Matching powers in a factorization for a linear rotor in an axial field

(a) A linear rotor has H = L² + V with V = −11 cos²θ + 8 cos³θ − 4 cos⁴θ, in units of its rotational constant. E₀ is its lowest energy with L_z = 1. Choose the factorization so as to cancel as much of V as possible. Does it give E₀ exactly?
(b) As in (a), with V = −(23/2) cos²θ + 8 cos³θ − 4 cos⁴θ.

Bounds are rounded outwards (lower ones down, upper ones up). Gaps and percentages come from the rounded numbers as printed.

(a) Writing ψ = f(θ) sin θ e^(iϕ) turns H into −∇² + V on f, where ∇²f = f″ + 3f′ cot θ, with weight sin³θ, and V gains the constant 2. With c = cos θ ∈ [−1, 1] and the constant 2 included, V = −4c⁴ + 8c³ − 11c² + 2.

For real W(θ), integrating ‖f′ + Wf‖² by parts gives H = A†A + U, with A = d/dθ + W and U = V + div W − W², where div W = W′ + 3W cot θ. As A†A ≥ 0, E₀ ≥ inf U, and a number lies under U if the difference can be written with no negative term. Take W = (ac + b) sin θ, and cancel the coefficients in U of
  c⁴: a² − 4 = 0, take a = 2
  c³: 2ab + 8 = 4b + 8 = 0, so b = −2

With W = (2c − 2) sin θ,
  div W = 10c² − 8c − 2 and W² = −4c⁴ + 8c³ − 8c + 4
  U = −c² − 4
  U + 5 = 1 − c² ≥ 0
so E₀ ≥ −5, though not with equality, as U isn't constant.

It pays to cancel less. For W = (17c/8 − 2) sin θ,
  div W = 85c²/8 − 8c − 17/8 and W² = −289c⁴/64 + 17c³/2 + 33c²/64 − 17c/2 + 4
  U = 33c⁴/64 − c³/2 − 57c²/64 + c/2 − 33/8
  U + 93/20 = 33c⁴/64 − c³/2 − 57c²/64 + c/2 + 21/40 = (33/64)(c² − 16c/33 − 1)² + 41c²/2112 + 3/320 ≥ 0
so E₀ ≥ −93/20 = −4.65.

Upper bound. The mean energy of any trial state is at least E₀. Take f = 1 − 2c, so that f′ = 2 sin θ. Averaging over the normalized measure, ⟨cⁿ⁺²⟩/⟨cⁿ⟩ = (n + 1)/(n + 5) and odd moments vanish, so ⟨c²⟩ = 1/5, ⟨c⁴⟩ = 3/35 and ⟨c⁶⟩ = 1/21. Then
  norm = ⟨4c² − 4c + 1⟩ = 4/5 + 1 = 9/5
  kinetic = ⟨−4c² + 4⟩ = −4/5 + 4 = 16/5
  potential = ⟨−16c⁶ + 48c⁵ − 80c⁴ + 52c³ − 3c² − 8c + 2⟩ = −16/21 − 48/7 − 3/5 + 2 = −653/105
and E₀ ≤ (16/5 − 653/105)/(9/5) = −317/189 < −1.67.

A more flexible state does better. Take f = 1 − 3c + 4c², so that f′ = (3 − 8c) sin θ. With ⟨c⁸⟩ = 1/33 as well,
  norm = ⟨16c⁴ − 24c³ + 17c² − 6c + 1⟩ = 48/35 + 17/5 + 1 = 202/35
  kinetic = ⟨−64c⁴ + 48c³ + 55c² − 48c + 9⟩ = −192/35 + 11 + 9 = 508/35
  potential = ⟨−64c⁸ + 224c⁷ − 436c⁶ + 424c⁵ − 207c⁴ + 26c³ + 23c² − 12c + 2⟩ = −64/33 − 436/21 − 621/35 + 23/5 + 2 = −2606/77
and E₀ ≤ (508/35 − 2606/77)/(202/35) = −3721/1111 < −3.34.

So −4.65 ≤ E₀ ≤ −3.34, a gap of 7.1% of the height above the bottom of the well (18.4). Numerically (uncertified) E₀ ≈ −4.561. On the same scale the lower bounds −5.00 and −4.65 miss it by 2.4% and 0.48%, and the upper bounds −1.67 and −3.34 by 16% and 6.6%.

(b) With c = cos θ ∈ [−1, 1] and the constant 2 included, V = −4c⁴ + 8c³ − 23c²/2 + 2.

Take W = (ac + b) sin θ, and cancel the coefficients in U of
  c⁴: a² − 4 = 0, take a = 2
  c³: 2ab + 8 = 4b + 8 = 0, so b = −2

With W = (2c − 2) sin θ,
  div W = 10c² − 8c − 2 and W² = −4c⁴ + 8c³ − 8c + 4
  U = −3c²/2 − 4
  U + 11/2 = 3/2 − 3c²/2 = (3/2)(1 − c²) ≥ 0
so E₀ ≥ −11/2 = −5.5, though not with equality, as U isn't constant.

It pays to cancel less. For W = (11c/5 − 2) sin θ,
  div W = 11c² − 8c − 11/5 and W² = −121c⁴/25 + 44c³/5 + 21c²/25 − 44c/5 + 4
  U = 21c⁴/25 − 4c³/5 − 67c²/50 + 4c/5 − 21/5
  U + 199/40 = 21c⁴/25 − 4c³/5 − 67c²/50 + 4c/5 + 31/40 = (c + 3/4)²[(21/25)(c − 103/84)² + 61/4200] + (17c/400 + 361/6400) ≥ 0
so E₀ ≥ −199/40 > −4.98.

Upper bound. Take f = 1 − 2c, so that f′ = 2 sin θ. Averaging over the normalized measure, ⟨cⁿ⁺²⟩/⟨cⁿ⟩ = (n + 1)/(n + 5) and odd moments vanish, so ⟨c²⟩ = 1/5, ⟨c⁴⟩ = 3/35 and ⟨c⁶⟩ = 1/21. Then
  norm = ⟨4c² − 4c + 1⟩ = 4/5 + 1 = 9/5
  kinetic = ⟨−4c² + 4⟩ = −4/5 + 4 = 16/5
  potential = ⟨−16c⁶ + 48c⁵ − 82c⁴ + 54c³ − 7c²/2 − 8c + 2⟩ = −16/21 − 246/35 − 7/10 + 2 = −1363/210
and E₀ ≤ (16/5 − 1363/210)/(9/5) = −691/378 < −1.82.

A more flexible state does better. Take f = 1 − 4c + 6c², so that f′ = (4 − 12c) sin θ. With ⟨c⁸⟩ = 1/33 as well,
  norm = ⟨36c⁴ − 48c³ + 28c² − 8c + 1⟩ = 108/35 + 28/5 + 1 = 339/35
  kinetic = ⟨−144c⁴ + 96c³ + 128c² − 96c + 16⟩ = −432/35 + 128/5 + 16 = 1024/35
  potential = ⟨−144c⁸ + 480c⁷ − 910c⁶ + 808c⁵ − 318c⁴ + 4c³ + 89c²/2 − 16c + 2⟩ = −48/11 − 130/3 − 954/35 + 89/10 + 2 = −29593/462
and E₀ ≤ (1024/35 − 29593/462)/(339/35) < −3.59.

So −4.98 ≤ E₀ ≤ −3.59, a gap of 7.4% of the height above the bottom of the well (18.7). Numerically (uncertified) E₀ ≈ −4.846. On the same scale the lower bounds −5.50 and −4.98 miss it by 3.5% and 0.72%, and the upper bounds −1.82 and −3.59 by 16% and 6.7%.